Freezing one spin at a time: a lower bound for a C₁₃H₁₃ anion with one hexagon in the Hubbard model

The neutral parent is C₁₃H₁₃, with the SMILES [CH2]C(=C)C1=C(C=C)C(=C)C(=C)C=C1. Its 13 carbons, numbered in that order, have one π orbital each, and the 13 bonds are 1–2–3, 4–5–6–7, 8–9, 10–11, 12–13, 2–4, 4–13, 5–8, 8–10 and 10–12. The Hamiltonian is H = −t Σ hᵢⱼ + U Σ nᵢ↑nᵢ↓, where hᵢⱼ = Σσ (c†ᵢσ cⱼσ + h.c.) hops along a bond. Here t = 1 and U = 4, so energies are in units of t.

We bound E₀, the lowest energy of this finite lattice model with 14 π electrons, from below using only 13×13 matrices.

Bounds are rounded outwards (lower ones down, upper ones up), unless marked “about”. Gaps and percentages come from the printed numbers.

The Hückel levels are ±2.376, ±1.788, ±1.492, ±1.110, ±0.795, ±0.253 and 0, so 14 free electrons close a shell below a gap of 0.253. Minimizing the one-body part and the interaction separately gives about −11.63. From above, the best determinant found, with Sᶻ = 1, gives −2.842 and a matrix-product state of bond dimension 200 gives E₀ ≤ −4.402, a correlation energy of 1.560.

Every multiplet has a state with seven electrons of each spin. Write H = H↑ + H↓, where H↑ has the up spins' one-body terms and half of the interaction. The down electrons don't move in H↑ (a Falicov–Kimball model), so its minimum is found by freezing them on seven atoms, raising those by 2, and filling the lowest seven levels. H↓ has the same minimum. There are 1,716 patterns, in 1,254 symmetry classes, and all were bounded in interval arithmetic in 0.1 s. These are the lowest eight and the highest two. A bond is cut if just one of its ends holds a frozen electron.

frozen on | equivalent patterns | bonds cut | moving electrons there | energy ≥
{2, 5, 7, 8, 9, 10, 13} | 1 | 10 | 1.85 | −2.9019
{2, 5, 6, 7, 9, 10, 13} | 1 | 11 | 1.88 | −2.8639
{2, 4, 5, 7, 9, 10, 13} | 1 | 10 | 1.85 | −2.8601
{2, 5, 7, 9, 10, 12, 13} | 1 | 11 | 1.88 | −2.8166
{2, 4, 6, 8, 10, 11, 12} | 1 | 9 | 1.88 | −2.8136
{2, 5, 6, 8, 9, 10, 13} | 1 | 9 | 1.85 | −2.8069
{2, 4, 6, 8, 11, 12, 13} | 1 | 10 | 1.88 | −2.8054
{2, 4, 5, 6, 8, 11, 12} | 1 | 9 | 1.86 | −2.8051
{1, 2, 3, 8, 9, 10, 11} | 1 | 3 | 2.35 | −1.5032
{1, 2, 3, 6, 7, 10, 11} | 1 | 4 | 2.06 | −1.4973

With {2, 5, 7, 8, 9, 10, 13} frozen, the filled levels are −1.423, −0.912, −0.758, −0.353, −0.066, 0 and 0.610, and the next is 2.032. Before rounding, the filled levels add up to the table's first energy, so E₀ ≥ 2×(−2.9019) = −5.8038. That closes 81% of the distance from −11.63 to the upper bound and leaves 90% of the correlation energy.

Nothing yet makes the frozen and the moving electrons share one density, as the two spins do at Sᶻ = 0 in any multiplet. Adding Σ wᵢ(nᵢ↑ − nᵢ↓) to H↑ and subtracting it from H↓ leaves H unchanged, and keeps the halves mirror images. A moving electron now pays wᵢ and a frozen one −wᵢ. The table gives mean densities per spin and atom for the pattern above, each rounded on its own, and tuned values of w, with w₁ = 0.

equivalent atoms | frozen | moving | trial state | w
1, 3 | 0 | 0.91 | 0.51 | 0
2 | 1 | 0.24 | 0.52 | −0.18
4 | 0 | 0.80 | 0.57 | −0.14
5 | 1 | 0.26 | 0.57 | −0.14
6 | 0 | 0.81 | 0.53 | −0.13
7 | 1 | 0.13 | 0.53 | −0.05
8 | 1 | 0.52 | 0.55 | −0.17
9 | 1 | 0.24 | 0.54 | −0.02
10 | 1 | 0.27 | 0.54 | −0.17
11 | 0 | 0.90 | 0.54 | 0
12 | 0 | 0.83 | 0.55 | −0.11
13 | 1 | 0.19 | 0.54 | −0.12

lowest patterns now | bonds cut | filled levels' sum ≥ | Σw over the pattern | energy ≥
{2, 5, 6, 7, 9, 10, 13} | 11 | −3.4301 | −0.81 | −2.6201
{2, 4, 5, 7, 9, 10, 13} | 10 | −3.4396 | −0.82 | −2.6196
{2, 5, 7, 9, 10, 11, 13} | 12 | −3.2953 | −0.68 | −2.6153
{2, 5, 7, 9, 10, 12, 13} | 11 | −3.4043 | −0.79 | −2.6143
{1, 4, 6, 8, 11, 12, 13} | 10 | −3.2828 | −0.67 | −2.6128
{1, 3, 4, 5, 7, 10, 13} | 10 | −3.2325 | −0.62 | −2.6125

So E₀ ≥ 2×(−2.6201) = −5.2402, and the gap shrinks by 40%, to 54% of the correlation energy. For other U and electron numbers N the same steps give:

U | N | a lowest pattern at w = 0 | bonds cut | E₀ ≥ | with tuned w | E₀ ≤ (determinant)
−4 | 14 | {1, 3, 4, 6, 8, 11, 12} | 13 | −36.453 | −36.236 | −33.978
0.5 | 14 | {2, 5, 7, 8, 9, 10, 13} | 10 | −13.984 | −13.819 | −13.694
2 | 14 | {2, 5, 7, 8, 9, 10, 13} | 10 | −9.962 | −9.536 | −8.294
8 | 14 | {2, 5, 7, 8, 9, 10, 13} | 10 | 0.509 | 1.056 | 3.756
16 | 14 | {2, 5, 6, 8, 9, 10, 13} | 9 | 10.284 | 10.659 | 13.017
4 | 12 | {1, 3, 4, 6, 11, 12} | 10 | −9.804 | −9.241 | −6.842
4 | 16 | {2, 4, 5, 6, 8, 10, 12, 13} | 5 | 0.061 | 1.408 | 3.697